Adsorbed layer on the checkerboard lattice, with V₁, V₂, V₃, W₁ and W₂

The infinite checkerboard lattice consists of the integer points (x, y) with x + y odd, with metric R² = x² + y². Only symmetries that also keep the grid of points with x and y both even count. Each site has an occupation n = 0 or 1, and H = Σ V nᵢnⱼ + Σ W nᵢnⱼnₖ, counting each pair once, with couplings labelled by symmetry class. The particles model adatoms on the bridge sites of an fcc(100) face, ignoring any lower symmetry of the substrate. W₁ acts on every image of the right triangle (−1,0), (1,0), (0,1) (2 per site). W₂ acts on every image of the right triangle (1,0), (0,1), (2,1) (2 per site).

class | R² | example | pairs per site
1 | 2 | (1,0) to (0,1) | 2
2 | 4 | (−1,0) to (1,0) | 1
3 | 8 | (−1,0) to (1,2) | 2

Bound the least energy per site E₀ at each coverage θ from 0 to 1, for (V₁, V₂, V₃, W₁, W₂) = (5, 1, 1, −1, −1), (8, 2, 5, 1, −2), (5, −1, 2, −1, −1), (10, 8, 7, 5, 4) and (4, 2, 4, −2, 1).

With spatial averages θ = ⟨n⟩, P = ⟨nᵢnⱼ⟩ and T = ⟨nᵢnⱼnₖ⟩, the energy per site is E = 2V₁P₁ + V₂P₂ + 2V₃P₃ + 2W₁T₁ + 2W₂T₂. An inequality that holds in every state of a small cluster can be averaged over all the cluster's symmetry images. That makes it a linear constraint on these moments in any configuration, periodic or not. Below, a, b, c, … are the values on a cluster's sites, in order, and brackets give the classes of their pairs. Coexisting domains of two structures attain the chord between their points (θ, E). Kanamori's method proves a chord to be E₀ by writing E minus the chord as a sum of nonnegative terms.

For (5, 1, 1, −1, −1), E = 10P₁ + P₂ + 2P₃ − 2T₁ − 2T₂. A search of periodic cells suggests these structures, with moments (θ, P₁, P₂, P₃, T₁, T₂):
I: the empty lattice; (0, 0, 0, 0, 0, 0); E = 0
II: particles only where y ≡ 1 mod 4 (4-site cell); (1/4, 0, 0, 0, 0, 0); E = 0
III: particles only where y ≡ 0 mod 3 (6-site cell); (1/3, 0, 1/6, 0, 0, 0); E = 1/6
IV: particles only where x ≡ 0 mod 2 (2-site cell); (1/2, 0, 1/2, 1/2, 0, 0); E = 3/2
V: vacancies only where y ≡ 1 mod 4 (4-site cell); (3/4, 1/2, 1/2, 1/2, 1/4, 1/2); E = 5
VI: the full lattice; (1, 1, 1, 1, 1, 1); E = 9

On the right triangle a (−1,0), b (1,0), c (0,1) [ac, bc in class 1; abc in T₁], ⟨ac(1−b) + bc(1−a)⟩ = 2P₁ − 2T₁, so L₁ = P₁ − T₁ ≥ 0.
On the right triangle a (1,0), b (0,1), c (2,1) [ab, ac in class 1; abc in T₂], ⟨ab(1−c) + ac(1−b)⟩ = 2P₁ − 2T₂, so L₂ = P₁ − T₂ ≥ 0.
Chord I–II is exact, as E = 2L₁ + 2L₂ + 6P₁ + P₂ + 2P₃ ≥ 0.
On the square a (0,−1), b (−1,0), c (1,0), d (0,1) [ab, ac, bd, cd in class 1; ad, bc in 2], the integer N = a+b+c+d has ⟨N⟩ = 4θ and ⟨N²⟩ = 4θ + 8P₁ + 4P₂, so (N−1)(N−2) ≥ 0 gives L₃ = 1 − 4θ + 4P₁ + 2P₂ ≥ 0.
Chord II–III is exact, as E − (2θ − 1/2) = 2L₁ + 2L₂ + (1/2)L₃ + 4P₁ + 2P₃ ≥ 0.
On a (−1,0), b (1,0), c (0,1), d (1,2) [ac, bc, cd in 1; ad in 3; abc in T₁; bcd in T₂], L₄ = ⟨acd(1−b) + (1−a)(1−c)(1−d) + bc(1−a)(1−d)⟩ = 1 − 3θ + 3P₁ + P₃ − T₁ − T₂ ≥ 0.
Chord III–IV is exact, as E − (8θ − 5/2) = (1/2)L₃ + 2L₄ + 2P₁ ≥ 0.
On (1,0), (0,1) [in class 1], L₅ = ⟨(1−a)(1−b)⟩ = 1 − 2θ + P₁ ≥ 0.
On the sites of L₃, N = a+b+c+d has ⟨N⟩ = 4θ and ⟨N²⟩ = 4θ + 8P₁ + 4P₂, so (N−2)(N−3) ≥ 0 gives L₆ = 3 − 8θ + 4P₁ + 2P₂ ≥ 0.
Chord IV–V is exact, as E − (14θ − 11/2) = 2L₄ + 2L₅ + (1/2)L₆ ≥ 0.
On (−1,0), (1,0) [in class 2], L₇ = ⟨(1−a)(1−b)⟩ = 1 − 2θ + P₂ ≥ 0.
Chord V–VI is exact, as E − (16θ − 7) = 2L₄ + 4L₅ + L₇ ≥ 0.

So at chemical potential μ the ground state has θ = 1/4 for 0 < μ < 2, θ = 1/3 for 2 < μ < 8, θ = 1/2 for 8 < μ < 14 and θ = 3/4 for 14 < μ < 16. A linear program at fixed θ also bounds E₀, starting from the range that the one-site moment leaves each term alone (Fréchet's inequalities). The table gives its bound at the θ of II, III, IV and V as larger clusters are admitted, and the worst gap there, relative to the 5/4 by which IV beats a random arrangement with the same θ, which has E = 11/4.

θ | 1/4 | 1/3 | 1/2 | 3/4 | gap
each term alone (Fréchet) | −1 | −4/3 | −2 | 7/2 | 280%
plus L on ≤ 3 sites | 0 | 0 | 0 | 9/2 | 120%
plus L on ≤ 4 sites | 0 | 1/6 | 3/2 | 5 | 0

For (8, 2, 5, 1, −2), E = 16P₁ + 2P₂ + 10P₃ + 2T₁ − 4T₂. The candidates are:
I: θ = 0, E = 0
II: θ = 1/4, E = 0
III: θ = 1/3, E = 1/3
VII: particles only at (1,0), (0,1), (2,1), (1,2), with periods (4,0), (0,4) (8-site 2×2 cell); (1/2, 1/4, 0, 0, 0, 1/4); E = 3
V: θ = 3/4, E = 25/2
VI: θ = 1, E = 26

Chord I–II is exact, as E = 4L₂ + 12P₁ + 2P₂ + 10P₃ + 2T₁ ≥ 0.
Chord II–III is exact, as E − (4θ − 1) = 4L₂ + L₃ + 8P₁ + 10P₃ + 2T₁ ≥ 0.
Chord III–VII is exact, as E − (16θ − 5) = L₃ + 4L₄ + 6P₃ + 6T₁ ≥ 0.
On (−1,0), (1,2) [in class 3], L₈ = ⟨(1−a)(1−b)⟩ = 1 − 2θ + P₃ ≥ 0.
On the square a (0,−1), b (−1,0), c (1,0), d (0,1), add these lines, whose means follow the arrows:
  a + b + c + d → 4θ
  −2(ab + ac + bd + cd) → −8P₁
  −2(ad + bc) → −4P₂
  3(abc + abd + acd + bcd) → 12T₁
Over 2⁴ states the least sum is 0, so L₉ = θ − 2P₁ − P₂ + 3T₁ ≥ 0.
Chord VII–V is exact, as E − (38θ − 16) = 4L₄ + 2L₆ + 6L₈ + 2L₉ ≥ 0.
On the sites of L₁, L₁₀ = ⟨c(1−a)(1−b)⟩ = θ − 2P₁ + T₁ ≥ 0.
Chord V–VI is exact, as E − (54θ − 28) = 4L₂ + 16L₅ + 2L₇ + 10L₈ + 2L₁₀ ≥ 0.
So θ = 1/4 for 0 < μ < 4, θ = 1/3 for 4 < μ < 16, θ = 1/2 for 16 < μ < 38 and θ = 3/4 for 38 < μ < 54. At θ = 1/2 the linear program's bound, with Fréchet's inequalities always kept, drops from 3 to 1 without L₄. No other single L matters there.

For (5, −1, 2, −1, −1), E = 10P₁ − P₂ + 4P₃ − 2T₁ − 2T₂. The candidates are:
I: θ = 0, E = 0
VIII: particles only where y ≡ 0 mod 4 (4-site cell); (1/4, 0, 1/4, 0, 0, 0); E = −1/4
III: θ = 1/3, E = −1/6
IV: θ = 1/2, E = 3/2
IX: vacancies only where y ≡ 0 mod 3 (6-site cell); (2/3, 1/3, 1/2, 1/3, 1/6, 1/6); E = 7/2
X: vacancies only where y ≡ 0 mod 4 (4-site cell); (3/4, 1/2, 3/4, 1/2, 1/2, 1/4); E = 19/4
VI: θ = 1, E = 9

Chord I–VIII is exact, as E + θ = 5L₁ + 2L₂ + L₉ + 5P₁ + 4P₃ ≥ 0.
On a (−1,0), b (1,0), c (−2,1), d (0,1), e (1,2) [ac, ad, bd, de in 1; ab in 2; be, cd in a further class 2′, with R² = 4; ae in 3; bc, ce in a further class 4, with R² = 10], N = 2a−b+c+d+e has ⟨N⟩ = 4θ and ⟨N²⟩ = 8θ + 8P₁ − 4P₂ + 4P₃, so (N−1)(N−2) ≥ 0 gives L₁₁ = 1 − 2θ + 4P₁ − 2P₂ + 2P₃ ≥ 0.
Chord VIII–III is exact, as E − (θ − 1/2) = 2L₁ + 2L₂ + (1/2)L₁₁ + 4P₁ + 3P₃ ≥ 0.
On (0,−1), (1,0), (2,1) [ab, bc in 1; ac in 3], (a+b+c−1)(a+b+c−2) ≥ 0 gives L₁₂ = 1 − 3θ + 2P₁ + P₃ ≥ 0.
Chord III–IV is exact, as E − (10θ − 7/2) = 2L₄ + (1/2)L₁₁ + L₁₂ ≥ 0.
On (−1,0), (1,0), (0,1) [ac, bc in 1; ab in 2; abc in T₁], ⟨a(1−b)(1−c) + b(1−a)(1−c)⟩ = 2θ − 2P₁ − 2P₂ + 2T₁, so L₁₃ = θ − P₁ − P₂ + T₁ ≥ 0.
On the square a (1,0), b (0,1), c (2,1), d (1,2), add:
  −(a + b + c + d) → −4θ
  abc + abd + acd + bcd → 4T₂
Over 2⁴ states the least sum is −2, so L₁₄ = 1 − 2θ + 2T₂ ≥ 0.
Chord IV–IX is exact, as E − (12θ − 9/2) = 3L₄ + L₁₂ + L₁₃ + (1/2)L₁₄ ≥ 0.
Chord IX–X is exact, as E − (15θ − 13/2) = 3L₄ + 2L₅ + L₈ + L₁₃ + (1/2)L₁₄ ≥ 0.
Chord X–VI is exact, as E − (17θ − 8) = L₁ + 2L₄ + 4L₅ + 2L₈ + L₁₃ ≥ 0.
So θ = 1/4 for −1 < μ < 1, θ = 1/3 for 1 < μ < 10, θ = 1/2 for 10 < μ < 12, θ = 2/3 for 12 < μ < 15 and θ = 3/4 for 15 < μ < 17. At θ = 1/3 the linear program's bound drops from −1/6 to −1/3 without L₁₁. No other single L matters there.

For (10, 8, 7, 5, 4), E = 20P₁ + 8P₂ + 14P₃ + 10T₁ + 8T₂. The candidates are:
I: θ = 0, E = 0
II: θ = 1/4, E = 0
III: θ = 1/3, E = 4/3
XI: particles only at (0,−3), (1,−2), (1,0), (0,1), (2,1), (1,4), (3,4), (0,7), with periods (4,0), (2,10) (20-site cell); (2/5, 1/10, 1/10, 0, 0, 1/20); E = 16/5
VII: θ = 1/2, E = 7
IX: θ = 2/3, E = 55/3
XII: vacancies only at (3,0), (−2,1), (0,1), (3,2), with periods (4,4), (4,−4) (16-site 2√2×2√2 cell); (3/4, 1/2, 1/2, 1/2, 1/4, 3/8); E = 53/2
XIII: vacancies only where 2x − y ≡ 0 mod 5 (10-site √5×√5 cell); (4/5, 3/5, 3/5, 3/5, 2/5, 2/5); E = 162/5
VI: θ = 1, E = 60

Chord I–II is exact, as E = 20P₁ + 8P₂ + 14P₃ + 10T₁ + 8T₂ ≥ 0.
Chord II–III is exact, as E − (16θ − 4) = 4L₃ + 4P₁ + 14P₃ + 10T₁ + 8T₂ ≥ 0.
On a (0,−1), b (2,−1), c (−1,0), d (1,0), e (0,1), f (2,1), g (1,2), add:
  b − (d + e + f + g) − 2(a + c) → −7θ
  2ac + ad + ce → 4P₁
  ae + cd → 2P₂
  2cg + af → 3P₃
  ag + cf − (bc + bg) → 0, in class 4
  −(acd + ace) → −2T₁
  def + deg + dfg + efg → 4T₂
Over 2⁷ states the least sum is −2, so L₁₅ = 2 − 7θ + 4P₁ + 2P₂ + 3P₃ − 2T₁ + 4T₂ ≥ 0.
Chord III–XI is exact, as E − (28θ − 8) = 2L₃ + 2L₁₂ + 2L₁₅ + 6P₃ + 14T₁ ≥ 0.
On the sites of L₁₅, add:
  2g − 3(b + d + e + f) − 4c − 5a → −19θ
  3(ac + ce) + 2(ad + bd + df) − 2(eg + fg) → 8P₁
  2(ae + bf) + cd → 5P₂
  3(af + be) + 2cg → 8P₃
  2ab − 2dg → 0, in class 2′
  bc + cf − 2bg → 0, in class 4
  ade + bdf − 2ace → 0
  2(deg + efg) + abd + def → 6T₂
Over 2⁷ states the least sum is −6, so L₁₆ = 6 − 19θ + 8P₁ + 5P₂ + 8P₃ + 6T₂ ≥ 0.
Chord XI–VII is exact, as E − (38θ − 12) = (2/3)L₃ + (10/3)L₁₂ + (4/3)L₁₆ + 10T₁ ≥ 0.
On a (−1,0), b (1,0), c (0,1), d (1,2) [bc in 1; ad in 3; abc in T₁; bcd in T₂], L₁₇ = ⟨abcd + (1−a)(1−c)(1−d) + c(1−a)(1−b)(1−d)⟩ = 1 − 2θ − P₁ + P₃ + T₁ + T₂ ≥ 0.
Chord VII–IX is exact, as E − (68θ − 27) = (13/3)L₆ + (2/3)L₉ + 6L₁₂ + 8L₁₇ ≥ 0.
On the centred square a (0,−1), b (2,−1), c (1,0), d (0,1), e (2,1), add:
  c − (a + b + d + e) → −3θ
  −(ac + bc + cd + ce) → −4P₁
  ae + bd → 2P₃
  acd + bce → 2T₁
  abc + cde → 2T₂
Over 2⁵ states the least sum is −2, so L₁₈ = 2 − 3θ − 4P₁ + 2P₃ + 2T₁ + 2T₂ ≥ 0.
Chord IX–XII is exact, as E − (98θ − 47) = 20L₅ + (13/3)L₆ + 6L₈ + (2/3)L₉ + 4L₁₈ ≥ 0.
Chord XII–XIII is exact, as E − (118θ − 62) = 40L₅ + 8L₇ + 6L₈ + 2L₁₀ + 4L₁₈ ≥ 0.
On the sites of L₂, L₁₉ = ⟨a(1−b)(1−c)⟩ = θ − 2P₁ + T₂ ≥ 0.
Chord XIII–VI is exact, as E − (138θ − 78) = 56L₅ + 8L₇ + 14L₈ + 10L₁₀ + 8L₁₉ ≥ 0.
So θ = 1/4 for 0 < μ < 16, θ = 1/3 for 16 < μ < 28, θ = 2/5 for 28 < μ < 38, θ = 1/2 for 38 < μ < 68, θ = 2/3 for 68 < μ < 98, θ = 3/4 for 98 < μ < 118 and θ = 4/5 for 118 < μ < 138. At θ = 1/2 the linear program's bound drops from 7 to 93/14 without L₁₂. No other single L matters there.

For (4, 2, 4, −2, 1), E = 8P₁ + 2P₂ + 8P₃ − 4T₁ + 2T₂. The candidates are:
I: θ = 0, E = 0
II: θ = 1/4, E = 0
III: θ = 1/3, E = 1/3
XIV: particles only at (1,0), (3,0), (0,1), (0,3), with periods (4,0), (0,4) (8-site 2×2 cell); (1/2, 1/4, 1/2, 0, 1/4, 0); E = 2
XV: vacancies only at (0,−1), (1,0), (3,0), (0,1), (0,3), (0,5), with periods (4,4), (4,−4) (16-site 2√2×2√2 cell); (5/8, 3/8, 9/16, 1/4, 3/8, 1/8); E = 39/8
X: θ = 3/4, E = 8
VI: θ = 1, E = 16

Chord I–II is exact, as E = 4L₁ + 4P₁ + 2P₂ + 8P₃ + 2T₂ ≥ 0.
Chord II–III is exact, as E − (4θ − 1) = 4L₁ + L₃ + 8P₃ + 2T₂ ≥ 0.
On a (0,−1), b (−1,0), c (1,0), d (0,1), e (2,1), f (1,2), add:
  −(a + b + c + d) → −4θ
  2cd + ab + ac + bd − ef → 4P₁
  ad + bc → 2P₂
  ae + bf → 2P₃
  −(abc + abd + acd + bcd) → −4T₁
  cef + def − (cde + cdf) → 0
Over 2⁶ states the least sum is −1, so L₂₀ = 1 − 4θ + 4P₁ + 2P₂ + 2P₃ − 4T₁ ≥ 0.
Chord III–XIV is exact, as E − (10θ − 3) = 2L₁₂ + L₂₀ + 4P₃ + 2T₂ ≥ 0.
On the sites of L₁₅, add:
  −4g − 6(d + e + f) − 7(a + b) → −36θ
  6(ad + bd) + 2(ce + de + df) → 18P₁
  3(ae + bf) → 6P₂
  3(af + be) + 2cg → 8P₃
  3ab − 3dg → 0, in class 2′
  ag + bg − 2bc → 0, in class 4
  −2(ace + cde) − 3(ade + bdf) → −10T₁
  4(deg + dfg) + 3efg + def − 3abd → 9T₂
Over 2⁷ states the least sum is −13, so L₂₁ = 13 − 36θ + 18P₁ + 6P₂ + 8P₃ − 10T₁ + 9T₂ ≥ 0.
On a (0,−1), b (−1,0), c (1,0), d (−2,1), e (0,1), f (2,1), g (−1,2), k (1,2), add:
  −2(d + f) − 4(a + b + c + g + k) − 6e → −30θ
  5(be + ce) + 4(eg + ek) + 2(ab + ac) → 22P₁
  2(bc + gk) → 4P₂
  2(ad + af + bk + cg) → 8P₃
  −(abe + ace) − 2(abc + egk) − 4bce → −10T₁
  2(bdg + cfk) − 2(beg + cek) → 0
Over 2⁸ states the least sum is −10, so L₂₂ = 5 − 15θ + 11P₁ + 2P₂ + 4P₃ − 5T₁ ≥ 0.
Chord XIV–XV is exact, as E − (23θ − 19/2) = (1/4)L₄ + (19/4)L₈ + (1/4)L₂₁ + (1/4)L₂₂ ≥ 0.
On the sites of L₂₀, add:
  −2(a + b + c + d + e + f) → −12θ
  2(ac + bd) + ab + cd + ce + df + ef → 9P₁
  ad + bc → 2P₂
  ae + bf → 2P₃
  −(abc + abd + acd + bcd) → −4T₁
Over 2⁶ states the least sum is −4, so L₂₃ = 4 − 12θ + 9P₁ + 2P₂ + 2P₃ − 4T₁ ≥ 0.
Chord XV–X is exact, as E − (25θ − 43/4) = 6L₈ + (3/4)L₁₄ + (1/2)L₁₉ + L₂₃ ≥ 0.
On the sites of L₁₃, L₂₄ = ⟨(1−a)(1−b)(1−c)⟩ = 1 − 3θ + 2P₁ + P₂ − T₁ ≥ 0.
Chord X–VI is exact, as E − (32θ − 16) = 2L₁ + 6L₅ + 8L₈ + 2L₁₉ + 2L₂₄ ≥ 0.
So θ = 1/4 for 0 < μ < 4, θ = 1/3 for 4 < μ < 10, θ = 1/2 for 10 < μ < 23, θ = 5/8 for 23 < μ < 25 and θ = 3/4 for 25 < μ < 32.

The searches whose results were kept took 1 s.